A lower bound on the ¹S energy of Ba⁴⁶⁺, starting from three moments of the distance between electrons

In Ba⁴⁶⁺, N = 10 electrons move around a fixed nucleus of charge Z = 56. In atomic units their nonrelativistic Hamiltonian is H = Σ h_i + Σ 1/r_ij, with h = −½∇² − Z/r and the second sum over the 45 pairs. We bound E, the lowest energy with total spin S = 0, orbital angular momentum L = 0 and even parity, in the continuum and not just in a basis set. H conserves those and the z components of S and L, so we fix them all. States and levels of H always mean those of this sector. Working is shown rounded, but the final bounds have been verified in interval arithmetic from the exact integrals. Bounds on E are rounded outwards, and the windows between them come from the printed numbers. Some other working uses unrounded values, so its last digits may not match, and a number printed as zero may only be small.

Shells and pairs
The levels of h are −Z²/2n², which is −1568 for the K shell (1s) and −392 for the L shell (2s and 2p). Call everything orthogonal to them external, or X. There h ≥ −Z²/18 = −174.2. The lowest occupation of the shells is K²L⁸, with a one-electron energy of −2Z² = −6272. Its only ¹S term comes from the configuration 1s² 2s² 2p⁶.

The mean of any function of r₁₂ in a pair state is a combination of the direct and exchange radial integrals F^k and G^k of its k-th Legendre component. For Z = 1 these are:
integral | r₁₂ | 1/r₁₂ | 1/r₁₂²
F⁰(1s,1s) | 35/16 | 5/8 | 2/3
F⁰(1s,2s) | 1007/162 | 17/81 | 0.09007
G⁰(1s,2s) | −896/19683 | 16/729 | 512/10935
F⁰(1s,2p) | 2549/486 | 59/243 | 0.08833
G¹(1s,2p) | −896/2187 | 112/2187 | 256/3645
F⁰(2s,2s) | 2167/256 | 77/512 | 4/105
F⁰(2s,2p) | 2001/256 | 83/512 | 17/420
G¹(2s,2p) | −837/256 | 45/512 | 3/56
F⁰(2p,2p) | 1815/256 | 93/512 | 11/210
F²(2p,2p) | −165/256 | 45/512 | 2/21

They scale as 1/Z, Z and Z². Here are the pair states at Z = 56, with the mean number of pairs that the ¹S term has in each.
pair | number | integrals | ⟨r₁₂⟩ | ⟨1/r₁₂⟩ | ⟨1/r₁₂²⟩
1s² ¹S | 1 | F⁰ | 0.03906 | 35.00 | 2091
1s2s ¹S | 1 | F⁰ + G⁰ | 0.1102 | 12.98 | 429.3
1s2s ³S | 3 | F⁰ − G⁰ | 0.1118 | 10.52 | 135.6
1s2p ¹P° | 3 | F⁰ + (1/3)G¹ | 0.09122 | 14.55 | 350.4
1s2p ³P° | 9 | F⁰ − (1/3)G¹ | 0.09610 | 12.64 | 203.6
2s² ¹S | 1 | F⁰ | 0.1512 | 8.422 | 119.5
2s2p ¹P° | 3 | F⁰ + (1/3)G¹ | 0.1201 | 10.72 | 182.9
2s2p ³P° | 9 | F⁰ − (1/3)G¹ | 0.1590 | 7.438 | 70.93
2p² ¹S | 1 | F⁰ + (2/5)F² | 0.1220 | 12.14 | 283.7
2p² ³P | 9 | F⁰ − (1/5)F² | 0.1289 | 9.188 | 104.5
2p² ¹D | 5 | F⁰ + (1/25)F² | 0.1261 | 10.37 | 176.2
The pairs 2s² ¹S and 2p² ¹S have the same symmetry. The element between them, −G¹(2s,2p)/√3, is 0.03371 for r₁₂ and −2.842 for 1/r₁₂.

The upper bound
Summed over the pairs, the repulsion is 35.00 + 12.98 + 3·10.52 + 3·14.55 + 9·12.64 + 8.422 + 3·10.72 + 9·7.438 + 12.14 + 9·9.188 + 5·10.37 = 491.2, so the hydrogenic state has the energy −5780.8. With Z − q in place of Z in its orbitals, it has −2(Z² − q²) + 8.771(Z − q). That is least at q = 2.19, and gives E ≤ −5790.4. Hydrogenic orbitals with the separate charges 55.6 for 1s, 53.7 for 2s and 52 for 2p, made orthogonal in order of n, give E ≤ −5795.1.

A first lower bound
Bazley's inequality says that 1/r₁₂ ≥ Π(Π r₁₂ Π)⁻¹Π for any projector Π on pair states. For each pair we may choose Π according to where the other electrons are, since that commutes with everything that acts on the pair. Take Π to project on the KK, KL or LL pair states, whichever makes the number of K electrons 2. The resulting Hamiltonian conserves the occupation of the shells. With two K electrons, each pair within the K and L shells keeps a repulsion of 1/⟨r₁₂⟩. The exception is 2s² ¹S with 2p² ¹S, whose 2 × 2 matrix has to be inverted. That gives them 7.050 and 8.735, with −1.948 between them. All other pairs keep nothing.

In K²L⁸ the repulsion kept is 25.60 + 9.075 + 3·8.943 + 3·10.96 + 9·10.41 + 7.050 + 3·8.325 + 9·6.288 + 8.735 + 9·7.758 + 5·7.927 = 394.9, which gives an energy of −5877.1. In K²L⁷X, the K and L electrons must have spin 1/2. Of such terms, 1s² 2s² 2p⁵ ²P° keeps the least repulsion, 25.60 + 9.075 + 3·8.943 + (5/2)·10.96 + (15/2)·10.41 + 7.050 + (5/2)·8.325 + (15/2)·6.288 + (2/3)·8.735 + 6·7.758 + (10/3)·7.927 = 320.8. In the same way, each other occupation that occurs in the sector has a floor under its energy.
occupation | one-electron energy ≥ | lowest term | repulsion kept | floor
K²L⁷X | −6054.2 | 1s² 2s² 2p⁵ ²P° | 320.8 | −5733.4
K²L⁶X² | −5836.4 | 1s² 2s² 2p⁴ ³P | 254.4 | −5582.0
KL⁸X | −4878.2 | – | 0 | −4878.2
KL⁷X² | −4660.4 | – | 0 | −4660.4
L⁸X² | −3484.4 | – | 0 | −3484.4
Of the remaining occupations that symmetry doesn't rule out, K²L⁵X³ has the lowest floor, −5422.8.
Every floor is higher, so E ≥ −5877.2.

Spending the spare energy
The other occupations have energy to spare, and we can trade it for more repulsion in the lowest one. Write V = 1/r₁₂, W = Π(Π r₁₂ Π)⁻¹Π and Q = 1 − Π. Bazley's inequality loses Δ = ΠVΠ − W. For any operator Y, expanding (1 − r₁₂Y)†V(1 − r₁₂Y) ≥ 0 gives V ≥ Y + Y† − Y†r₁₂Y. With Y = (1 − τ)W + τVΠ, that is V ≥ ΠVΠ − (1 − τ)²Δ + τ(QVΠ + ΠVQ). The last term takes the pair out of Π, and we remove it by completing a square with any κ > 0:
V ≥ ΠVΠ − (1 − τ)²Δ − τ²σ²/κ − κQ, where σ² = ΠV²Π − (ΠVΠ)².
The best τ is Δκ/(Δκ + σ²), which recovers τΔ. In return, a pair that is outside Π now attracts with strength κ. We use this only where the other electrons' shells are those of K²L⁸ less a pair in Π, with its own κ and τ for KK, KL and LL pairs, and keep Bazley's inequality elsewhere.

For example, 1s2p ³P° has Δ = 12.64 − 1/0.09610 = 2.23 and σ² = 203.6 − 12.64² = 43.8. For small κ a class of pairs recovers about κΔ²/σ². Q can be divided as well. Let a pair with both electrons external pay κ′ in place of κ. If σ′² is the share of σ² that comes from such states, then σ²/κ becomes (σ² − σ′²)/κ + σ′²/κ′. Finding σ′² takes further exact integrals, beyond the three moments. Summed over the pairs:
pairs | Δ | σ² | σ′² | Δ²/σ²
KK | 9.40 | 866 | 601 | 0.10
KL | 39.5 | 1145 | 425 | 1.4
LL | 47.4 | 1038 | 598 | 2.2

Each other occupation pays for every pair whose removal leaves the same shells as removing a pair from K²L⁸. Its spare energy, the height of its floor above −5877.1, has to cover both that payment and the gain in the bound.
occupation | spare energy | payment
K²L⁷X | 143.7 | 2κ_KL + 7κ_LL
K²L⁶X² | 295.2 | κ′_LL
KL⁸X | 998.9 | κ_KK + 8κ_KL
KL⁷X² | 1217 | κ′_KL
L⁸X² | 2393 | κ′_KK

The occupation with the least to spare for each payment is K²L⁷X. A unit of its spare energy buys at first 1.4/2 = 0.68 from KL pairs or 2.2/7 = 0.31 from LL pairs, if κ′ = κ. It pays nothing for KK pairs, so only the other occupations limit κ_KK. We optimize the prices in several forms, to two digits, and note which occupation has the least left over.
form | κ_KK | κ_KL | κ_LL | κ′_KK | κ′_KL | κ′_LL | least left over | gain
all equal | 12 | 12 | 12 | 12 | 12 | 12 | K²L⁷X | 29.4
only KK pairs | 990 | 0 | 0 | 990 | 0 | 0 | KL⁸X | 8.6
only KK and KL pairs | 530 | 54 | 0 | 530 | 54 | 0 | K²L⁷X | 33.7
only KK and LL pairs | 970 | 0 | 16 | 970 | 0 | 16 | KL⁸X | 28.6
κ′ = κ in each class | 740 | 27 | 7.2 | 740 | 27 | 7.2 | K²L⁷X | 39.1
all free | 780 | 21 | 7.2 | 2300 | 1100 | 240 | KL⁸X | 50.1

The proof
KK pairs: σ²/κ is 265/780 + 601/2300 = 0.601, so take τ = 0.94 ≈ 9.40/(9.40 + 0.601). The loss is 0.06²·9.40 + 0.94²·0.601 = 0.565.
KL pairs: σ²/κ is 721/21 + 425/1100 = 34.7, so take τ = 0.53 ≈ 39.5/(39.5 + 34.7). The loss is 0.47²·39.5 + 0.53²·34.7 = 18.5.
LL pairs: σ²/κ is 440/7.2 + 598/240 = 63.6, so take τ = 0.43 ≈ 47.4/(47.4 + 63.6). The loss is 0.57²·47.4 + 0.43²·63.6 = 27.2.
So K²L⁸ keeps a repulsion of 491.2 − 46.2 = 445.0, for an energy of −5827.0. After paying, the lowest other floors are −4878.2 − 780 − 8·21 = −5826.2 for KL⁸X, −5733.4 − 2·21 − 7·7.2 = −5825.8 for K²L⁷X and −5582.0 − 240 = −5822.0 for K²L⁶X².

Result
−5827.1 ≤ E ≤ −5795.1. The window of 32.0 is 6.5% of the hydrogenic state's repulsion, where Bazley's inequality alone left 82.1.